Moment hierarchy for the mixed-spin (1/2, 1) Heisenberg model on a modulated square lattice, J = (0.3, 1, 0.4)

Spins 1/2 (A and B sites) and 1 (C sites) sit on an infinite square lattice with a periodic pattern of couplings. Its 2D cell has five sites (A1, A2, B, C1, C2), and B(1,0) is B shifted by (1,0) cells. Each cell's ten bonds form three symmetry classes:
class 1, J₁ = 0.3: A1–B, A1–B(1,0), A2–B, A2–B(−1,0) (making one-dimensional strands)
class 2, J₂ = 1: A1–C1, A1–C1(1,0), A2–C2(0,−1), A2–C2(−1,−1) (making chains)
class 3, J₃ = 0.4: C1–C2, C1–C2(−1,0) (making chains)
H = Σ J Sᵢ·Sⱼ counts each bond once, with ħ = 1. Bound the ground-state energy per site, e.

Bounds and proved ranges are rounded outwards (lower ends down, upper ends up). Gaps and percentages come from the printed numbers.

Let c₁, c₂, c₃ be the means of ⟨S·S⟩ over each class. Then e = 0.24 c₁ + 0.8 c₂ + 0.16 c₃. Squares give a first bound. Their four-spin terms cancel by S×S = iS, and an unbonded pair is given its extreme S·S.
Let S be A1's spin, and L₁ the sum over B, B(1,0) and L₂ the sum over C1, C1(1,0). For U = −3.28 S − 0.18 L₁ − 0.5 L₂ + iS×(0.36 L₁ + L₂) and V = 1.64 + S·(0.36 L₁ + L₂),
  0 ≤ U†·U + V² = 10.7584 + 4.464 S·L₁ + 11.12 S·L₂ + 0.1296 L₁² + 0.72 L₁·L₂ + L₂².
On average S·L₁ = 2c₁, S·L₂ = 2c₂, L₁² ≤ 2, L₁·L₂ ≤ 2 and L₂² ≤ 6, so 8.928 c₁ + 22.24 c₂ ≥ −18.4576.
Let S be C1's spin, and L₂ the sum over A1, A1(−1,0) and L₃ the sum over C2, C2(−1,0). For U = −3.4 S − L₂ − 0.77 L₃ + iS×(L₂ + 0.77 L₃) and V = 3.4 + S·(L₂ + 0.77 L₃),
  0 ≤ U†·U + V² = 34.68 + 17.4 S·L₂ + 13.9293 S·L₃ + 3L₂² + 4.62 L₂·L₃ + 1.7787 L₃².
On average S·L₂ = 2c₂, S·L₃ = 2c₃, L₂² ≤ 2, L₂·L₃ ≤ 2 and L₃² ≤ 6, so 34.8 c₂ + 27.8586 c₃ ≥ −60.5922.
Multiplying by 0.02698 and 0.005743 and adding gives e ≥ −0.84597 + R, with the remainder R = −0.00088 c₁ + 0.00011 c₂ + 0.000009 c₃ (rounded away from zero). Since c₁ ≤ 1/4, c₂ ≥ −1 and c₃ ≥ −2, R ≥ −0.00035. So e ≥ −0.8464.

Any state bounds e from above. These repeat a unit along the given cell vectors, perhaps with commuting or disjoint gates on top, so that interval arithmetic can evaluate them on the infinite lattice.
optimized unit | repeated by | e ≤
ten unentangled spins | (1,0) (1,−2) | −0.62 + 10⁻⁶
ten spins with 20 commuting gates exp(−iθSᶻSᶻ), one a bond, in local axes | (1,0) (1,−2) | −0.7553
two 10-site clusters | (2,0) (0,2) | −0.7367
two 10-site clusters joined by three 4-site, two 3-site and one 2-site gate | (2,0) (0,2) | −0.7795

The matrix ⟨P†Q⟩ over any list of operators is positive semidefinite in every state. A ground state averaged over symmetries keeps its energy, so entries can be equated under translations and 4 point operations, and many vanish or coincide by spin symmetries and time reversal. Optimizing over the remaining entries, or moments, is a semidefinite program, whose dual certificate is verified in interval arithmetic. Lists are centred on A1, B and C1, with 1 included, and reach is the sum of an operator's sites' distances from the centre, in bonds. For example, with A1, B, C1 as sites 0 to 2, the matrix's real part, summed over components, includes
P \ Q | S₀ | S₁ | S₂ | iS₀×S₁ | iS₀×S₂
S₀ | 3/4 | c₁ | c₂ | −c₁ | −c₂
S₁ | c₁ | 3/4 | ⟨S₁·S₂⟩ | c₁ | 0
S₂ | c₂ | ⟨S₁·S₂⟩ | 2 | 0 | c₂
iS₀×S₁ | −c₁ | c₁ | 0 | 3/8 − (1/2)c₁ | (1/2)⟨S₁·S₂⟩
iS₀×S₂ | −c₂ | 0 | c₂ | (1/2)⟨S₁·S₂⟩ | 1 − (1/2)c₂

rung | operators added (how many at each centre) | moments | e ≥ | relative gap to −0.7795 | uncertified c₁, c₂, c₃ | seconds
1 | Sᵢ to reach 1 (5+5+5) | 12 | −1.4798 | 90% | −0.75, −1.22, −2.00 | <0.1
2 | Sᵢ to reach 3 (25+25+25) | 72 | −1.4798 | 90% | −0.75, −1.22, −2.00 | <0.1
3 | Sᵢ·Sⱼ on bonds to reach 3 (16+16+16) | 135 | −1.0855 | 39% | −0.41, −0.83, −2.00 | <0.1
4 | Sᵢ×Sⱼ on bonds to reach 5 (36+36+36) | 452 | −0.8236 | 5.7% | −0.26, −0.72, −1.15 | 0.2
5 | rank-2 SᵢSⱼ on bonds to reach 3 (16+16+16) | 452 | −0.8236 | 5.7% | −0.26, −0.72, −1.15 | 0.2
6 | products of spins two steps apart to reach 2 (42+42+42) | 1122 | −0.8057 | 3.4% | −0.25, −0.70, −1.16 | 1
7 | three-spin products to reach 2 (24+24+24) | 1211 | −0.8039 | 3.1% | −0.25, −0.70, −1.16 | 1
8 | Sᵢ to reach 5 (61+61+61); Sᵢ·Sⱼ on bonds to reach 5 (36+36+36); Sᵢ×Sⱼ on bonds to reach 7 (64+64+64); rank-2 SᵢSⱼ on bonds to reach 5 (36+36+36); three-spin products to reach 4 (88+88+88) | 4281 | −0.7998 | 2.6% | −0.25, −0.70, −1.15 | 16
Rank 2 is the symmetric traceless part of the tensor product, and pairs two steps apart get all three products. Three-spin products live on connected triples, as Sᵢ(Sⱼ·Sₖ) and Sᵢ·(Sⱼ×Sₖ). The levels of a two-arm star require 2c₂ ≥ −1.5, but rungs 1, 2 and 3 have −2.44, −2.44 and −1.66. Rung 4 has −1.44.

Starting from rung 7's −0.8039, each group of operators is either dropped or extended by one shell, and the extensions' gains were used to choose rung 8:
operators | e ≥ if dropped | next reach (how many) | moments | e ≥ if extended
Sᵢ | −0.8208 | 4 (41+41+41) | 1625 | −0.8033
Sᵢ·Sⱼ on bonds | −0.8068 | 5 (36+36+36) | 1453 | −0.8038
Sᵢ×Sⱼ on bonds | −0.8188 | 7 (64+64+64) | 1863 | −0.8027
rank-2 SᵢSⱼ on bonds | −0.8039 | 5 (36+36+36) | 1453 | −0.8039
products of spins two steps apart | −0.8100 | 4 (138+138+138) | 2581 | −0.8023
three-spin products | −0.8057 | 3 (72+72+72) | 1742 | −0.8024
Dropping Sᵢ costs most, 0.0169 or 69% of that rung's gap. Adding Sᵢ·Sⱼ on bonds gained 0.3943 at first, but only 0.0029 of that is lost by dropping them now.

Rung 8 raises the −0.8464 worked out above to −0.7998, with a separate certificate that isn't printed. So −0.7998 ≤ e ≤ −0.7795, which is 0.1595 to 0.1798 below the unentangled state's −0.62. Quantum Monte Carlo on 880 sites at temperature 1/20 gives an uncertified −0.7868 ± 0.0001, 64% of the way from the lower bound to the upper. Minimizing and maximizing a mean under rung 7 and e ≤ −0.7795 bounds it too.
symmetry-averaged mean | rung 8, uncertified | best trial state | proved range
c₁ | −0.245 | −0.243 | −0.335 to −0.083
c₂ | −0.697 | −0.683 | −0.734 to −0.619
c₃ | −1.148 | −1.094 | −1.294 to −0.923
S·S on A1–C2 (2 steps) | 0.444 | not run | ≥ 0.301
S·S on A1–A1(1,0) (2 steps) | 0.207 | not run | 0.127 to 0.246
S·S on A1–A2(0,1) (3 steps) | −0.186 | not run | −0.304 to −0.029
S·S on A1–B(−1,0) (3 steps) | −0.197 | not run | not run
S·S on A1–B(0,1) (4 steps) | 0.208 | not run | not run

At other values of J₃, rung 7 and a state with commuting gates, its repeating unit and angles chosen afresh for each row, give these bounds, beside the rung's uncertified means:
J₃ | e ≥ | e ≤ | relative gap | c₁ | c₂ | c₃ | S·S on A1–C2
−0.2 | −0.6943 | −0.6713 | 3.4% | −0.24 | −0.71 | 0.82 | −0.37
0 | −0.6319 | −0.6063 | 4.2% | −0.22 | −0.72 | −0.004 | 0.002
0.2 | −0.7137 | −0.6761 | 5.6% | −0.24 | −0.71 | −1.09 | 0.42
0.6 | −0.8983 | −0.8403 | 6.9% | −0.26 | −0.69 | −1.20 | 0.46
0.8 | −0.9954 | −0.9292 | 7.1% | −0.27 | −0.67 | −1.23 | 0.47
1.2 | −1.1953 | −1.1143 | 7.3% | −0.28 | −0.65 | −1.27 | 0.48